Electrons at fillings 1/5, 2/5 and 4/7 of the n = 2 Landau level, with Yukawa repulsion

Spin-polarized electrons on the infinite plane are confined to the n = 2 Landau level, with ν particles per flux quantum. Lengths are in magnetic lengths ℓ, and energies in e²/ℓ. The pair potential is v(r) = exp(−0.5r)/r, with transform v̂(k) = 2π/√(k² + 0.25). The level's form factor is F = 1 − x + (1/8)x², with x = k². We bound ε, the least interaction energy per particle less the uniform mean field, in this projected model.

Bounds are rounded outwards: lower ones and their terms down, and upper ones (the trial states' energies) up. Gaps and percentages come from the printed numbers.

The guiding centres Rⱼ have a structure factor s = ⟨|Σⱼ exp(ik·Rⱼ)|²⟩/N ≥ 0, averaged over angles and without the mean density's peak. Write x = k² and [f] = ∫s f exp(−x/2) dx. A particle has on average aₘ = 2ν − 2(−1)ᵐ + [Lₘ] ≥ 0 partners of relative angular momentum m, with Laguerre's Lₘ(x). The statistics make aₘ = 0 for even m. Pairs of holes can't be negative in number either, so aₘ ≥ 8 − 4/ν for odd m. With U = (1 − x + (1/8)x²)² v̂/(4π), ε = ε₀ + [U]/2, where ε₀ = −½∫U exp(−x/2) dx = −0.25980, rounded down. Since s ≥ 0, any W ≤ U has [W] ≤ [U]. A certificate is a W whose moment the constraints bound from below. Interval arithmetic proves each inequality for all x > 0.

Those are the pair constraints. For three-fermion operators O, ⟨O†O + OO†⟩ ≥ 0 gives matrix conditions on the same unknowns. T2 is for a pair with odd m and a hole with angular momentum j about it, up to some m + j. Its diagonal is aₘ/4 + [ψ] ≥ 1, where ψ = 2(i!/(i + l)!) xˡ Lᵢ⁽ˡ⁾(x)² exp(−x/2), i = min(m, j) and l = |m − j|. T1 is for three particles, up to some total angular momentum, and starts with 3a₁ + a₃ ≥ 16 − 16/(3ν).

ν = 1/5. Use T2 for m = 3 and j = 2, with ψ = (2/3)x(3 − 3x + (1/2)x²)² exp(−x/2). The optimum with pair constraints alone violates it, with a₃/4 + [ψ] = 0.983.
W = 0.0833L₀ + 0.0399L₂ + 0.023275L₃ + 0.0666L₄ + 0.011L₅ + 0.0211ψ = 0.224075 − 0.471025x + 0.619325x²/2 − 0.399675x³/6 + 0.1216x⁴/24 − 0.011x⁵/120 + 0.0211ψ ≤ U

x | 0.5 | 1.2 | 2 | 4 | 6.7 | 10 | 15
U | 0.1629 | 0.0002 | 0.0833 | 0.2425 | 0.0015 | 1.913 | 25.55
W | 0.0724 | 0.0001 | 0.0763 | 0.2422 | 0.0011 | 1.869 | 25.49

So [W] = 0.33215 − 0.44815ν + 0.018a₃ + 0.011a₅ + 0.0211(a₃/4 + [ψ] − 1), and ε ≥ −0.25980 + 0.12126 = −0.13854.

ν = 2/5. Use T2 for m = 1 and j = 1, with ψ = 2(1 − x)² exp(−x/2). The optimum with pair constraints alone violates it, with a₁/4 + [ψ] = 0.774.
W = 0.0528L₀ + 0.0137L₁ + 0.032L₂ + 0.0536L₄ + 0.0071L₅ + 0.0548ψ = 0.1592 − 0.3276x + 0.4246x²/2 − 0.2854x³/6 + 0.0891x⁴/24 − 0.0071x⁵/120 + 0.0548ψ ≤ U

x | 0.5 | 1.3 | 2 | 4 | 5.8 | 10 | 14.7
U | 0.1629 | 0.0032 | 0.0833 | 0.2425 | 0.0720 | 1.913 | 22.91
W | 0.0641 | 0.0031 | 0.0705 | 0.2246 | 0.0719 | 1.815 | 22.88

So [W] = 0.29 − 0.3184ν + 0.0071a₅ + 0.0548(a₁/4 + [ψ] − 1), and ε ≥ −0.25980 + 0.08132 = −0.17848.

ν = 4/7. Use T2 for m = 1 and j = 1, with ψ = 2(1 − x)² exp(−x/2). The optimum with pair constraints alone violates it, with a₁/4 + [ψ] = 0.816.
W = 0.0528L₀ + 0.013625L₁ + 0.032L₂ + 0.0536L₄ + 0.007L₅ + 0.0545ψ = 0.159025 − 0.327025x + 0.4236x²/2 − 0.2844x³/6 + 0.0886x⁴/24 − 0.007x⁵/120 + 0.0545ψ ≤ U

x | 0.5 | 1.3 | 2 | 4 | 5.8 | 10 | 15
U | 0.1629 | 0.0032 | 0.0833 | 0.2425 | 0.0720 | 1.913 | 25.55
W | 0.0640 | 0.0031 | 0.0703 | 0.2242 | 0.0719 | 1.812 | 25.54

So [W] ≥ 0.11530 + 0.007(a₅ − 1) + 0.0545(a₁/4 + [ψ] − 1), and ε ≥ −0.25980 + 0.05765 = −0.20215.

Upper bounds come from Hartree–Fock states. Uniform occupation gives νε₀, and each density wave adds its direct energy less its exchange. Laughlin's 1/p state has aₘ = 0 for m < p, so its energy is at most the largest that the constraints then allow.

State | ν = 1/5 | ν = 2/5 | ν = 4/7
uniform occupation | −0.0519 | −0.1039 | −0.1484
stripes | −0.1064 (period 6) | −0.1547 (period 6.1) | −0.1852 (period 6.1)
triangular Wigner crystal | −0.1159 | −0.1337 | −0.1696 (of holes)
triangular crystal of 2-particle bubbles | −0.1099 | −0.1525 | −0.1814 (of holes)
triangular crystal of 3-particle bubbles | −0.0735 | −0.1563 | −0.1858 (of holes)
Laughlin fluid | −0.0398 (1/5) | – | –
triangular crystal of 4-particle bubbles | – | −0.1467 | −0.1808 (of holes)
domains of Laughlin's 1/3 and 2/3 | – | −0.0577 | −0.1098

Optimized lower bounds follow, first from the pair constraints up to a given m, and last with one group of them left out.

Constraints | ν = 1/5 | ν = 2/5 | ν = 4/7 | Time
s ≥ 0 alone | −0.2598 | −0.2598 | −0.2598 | –
m ≤ 1 | −0.2598 | −0.2598 | −0.2598 | 0.09 s
m ≤ 3 | −0.2598 | −0.2598 | −0.2598 | 0.09 s
m ≤ 5 | −0.1429 | −0.1839 | −0.2064 | 0.06 s
m ≤ 7 | −0.1354 | −0.1836 | −0.2063 | 0.1 s
m ≤ 11 | −0.1352 | −0.1832 | −0.2061 | 0.1 s
m ≤ 15 | −0.1351 | −0.1832 | −0.2060 | 0.1 s
m ≤ 19 | −0.1350 | −0.1831 | −0.2060 | 0.1 s
pairs and T1 to 15 | −0.1350 | −0.1775 | −0.1999 | 0.2 s
pairs and T2 to 4 | −0.1350 | −0.1770 | −0.2013 | 0.1 s
pairs and T2 to 10 | −0.1342 | −0.1742 | −0.1988 | 0.6 s
pairs and T1 to 15 and T2 to 16 | −0.1333 | −0.1710 | −0.1964 | 1.3 s
m ≤ 19 without the statistics' zeros | −0.1350 | −0.1833 | −0.2062 | –
m ≤ 19 without aₘ ≥ 0 | −0.1614 | −0.1860 | −0.2060 | –
m ≤ 19 without hole pairs | – | – | −0.2071 | –

With gaps relative to the best trial state's gain over uniform occupation:
At ν = 1/5, −0.1333 ≤ ε ≤ −0.1159 (27%); T1 and T2 close 8.9% of the gap that pairs leave.
At ν = 2/5, −0.1710 ≤ ε ≤ −0.1563 (28%); T1 and T2 close 45% of the gap that pairs leave.
At ν = 4/7, −0.1964 ≤ ε ≤ −0.1858 (28%); T1 and T2 close 48% of the gap that pairs leave.

The first amplitudes at the relaxations' optima are uncertified, and 0 means under 0.0005.

m | 1 | 3 | 5 | 7
pseudopotential Vₘ | 0.114 | 0.0978 | 0.0659 | 0.0312
ν = 1/5: aₘ with pair constraints | 0.07 | 0 | 0 | 0
with T1 and T2 | 0.16 | 0 | 0 | 0.70
in the best trial state | 0.01 | 0.17 | 0.70 | 1.39
ν = 2/5: aₘ with pair constraints | 1.71 | 0 | 0 | 4.37
with T1 and T2 | 1.48 | 0.59 | 0.50 | 2.78
in the best trial state | 1.54 | 0.87 | 1.00 | 1.50
ν = 4/7: aₘ with pair constraints | 2.42 | 1.11 | 1.00 | 4.76
with T1 and T2 | 2.20 | 1.57 | 1.50 | 3.13
in the best trial state | 2.18 | 1.78 | 1.92 | 2.28